Temple and Schur bounds for Mn₄ as a centred triangle

Site 1 is Mn³⁺ (s = 2); sites 2, 3, 4 are Mn²⁺ (s = 5/2). H = Σ J Sᵢ·Sⱼ over 6 bonds (model values, cm⁻¹):
J = 10 on 1–2, 1–3
J = 8 on 1–4
J = 2 on 2–3, 2–4, 3–4
Bound E(S), the lowest energy of total spin S, and find the ground state's spin.

Bounds are rounded outwards (lower ones down, upper ones up), and the squared elements w and the terms of Schur's sum are rounded up. Errors and differences come from the printed numbers.

With S(…) summing spins, H is H₀ = 2 S₂·S₄ + 2 S(2,4)·S₃ + 10 S₁·S(2,3,4) plus V = −2 S₁·S₄. If S(2,4) and S(2,3,4) have spins a and b, H₀ has Kambe's levels ε = −4 b(b+1) + 5 S(S+1) − 56.25. Also −2 S₁·S₄ ≥ −2×2×(5/2) = −10.

By Weyl, a sector's nth level is at least its nth ε − 10; ρ is this bound for n = 2. Its first Kambe state has ⟨H⟩ = η ≥ E, where each bond of V adds J × projection factors × the dot product of the groups it joins. V's squared elements w to other states follow from 6j symbols, and only nonzero ones are listed. Temple gives E ≥ η − Σw/(ρ − η) if η < ρ. The Schur complement gives E ≥ L if L < ρ and Σ w/(ε − 10 − L) ≤ η − L.

S = 11/2, 15 multiplets: (a, b) = (5, 15/2) at ε = −132.5, (4, 13/2) at −72.5, (5, 13/2) at −72.5, (3, 11/2) at −20.5, …
  η = −132.5 − 2×(1/3)×(−17) = −727/6, between −121.1667 and −121.1666, and ρ = −82.5.
  To (4, 13/2) at −72.5: w = 2²×44/21 < 8.381
  To (5, 13/2) at −72.5: w = 2²×44/63 < 2.794
  Temple: E ≥ −121.1667 − 11.175/38.6666 ≥ −121.456.
  Schur: L = −121.454 works, as 8.381/38.954 + 2.794/38.954 ≤ 0.2152 + 0.0718 = 0.287 ≤ 0.2873.

S = 9/2, 20 multiplets: (a, b) = (4, 13/2) at ε = −127.5, (5, 13/2) at −127.5, (3, 11/2) at −75.5, (4, 11/2) at −75.5, …
  η = −127.5 − 2×(4/13)×(−15) = −3075/26, between −118.2693 and −118.2692. The lowest ε is degenerate, so Weyl's E ≥ −137.5 stands.

S = 7/2, 22 multiplets: (a, b) = (3, 11/2) at ε = −120.5, (4, 11/2) at −120.5, (5, 11/2) at −120.5, (2, 9/2) at −76.5, …
  η = −120.5 − 2×(3/11)×(−13) = −2495/22, between −113.4091 and −113.409. The lowest ε is degenerate, so Weyl's E ≥ −130.5 stands.

S = 5/2, 21 multiplets: (a, b) = (2, 9/2) at ε = −111.5, (3, 9/2) at −111.5, (4, 9/2) at −111.5, (5, 9/2) at −111.5, …
  η = −111.5 − 2×(2/9)×(−11) = −1919/18, between −106.6112 and −106.6111. The lowest ε is degenerate, so Weyl's E ≥ −121.5 stands.

Diagonalization certifies −121.374002 ≤ E(11/2) ≤ −121.374001. Errors from that upper end, relative to η − E ≈ −121.1666 + 121.374001 = 0.207401, with Schur and Ritz keeping the lowest Kambe states exactly:
  Weyl: ≥ −142.5 (10186%)
  Temple: ≥ −121.456 (40%)
  1 state: ≥ −121.454 (39%), ≤ −121.1666 (100%)
  3 states: ≥ −121.37416 (0.077%), ≤ −121.3727 (0.63%)
  6 states: ≥ −121.374002 (<0.01%), ≤ −121.373996 (<0.01%)

For other spins Weyl gives E(3/2) ≥ −110.5 from (1, 7/2), E(1/2) ≥ −97.5 from (0, 5/2), E(13/2) ≥ −77.5 from (5, 15/2), and no less for the rest. That leaves S = 5/2, 7/2, 9/2 and 11/2 open. With every sector diagonalized, E(11/2) ≤ −121.374001 and any other spin has E ≥ −119.4473, so 11/2 is lowest, by at least 1.926701 cm⁻¹.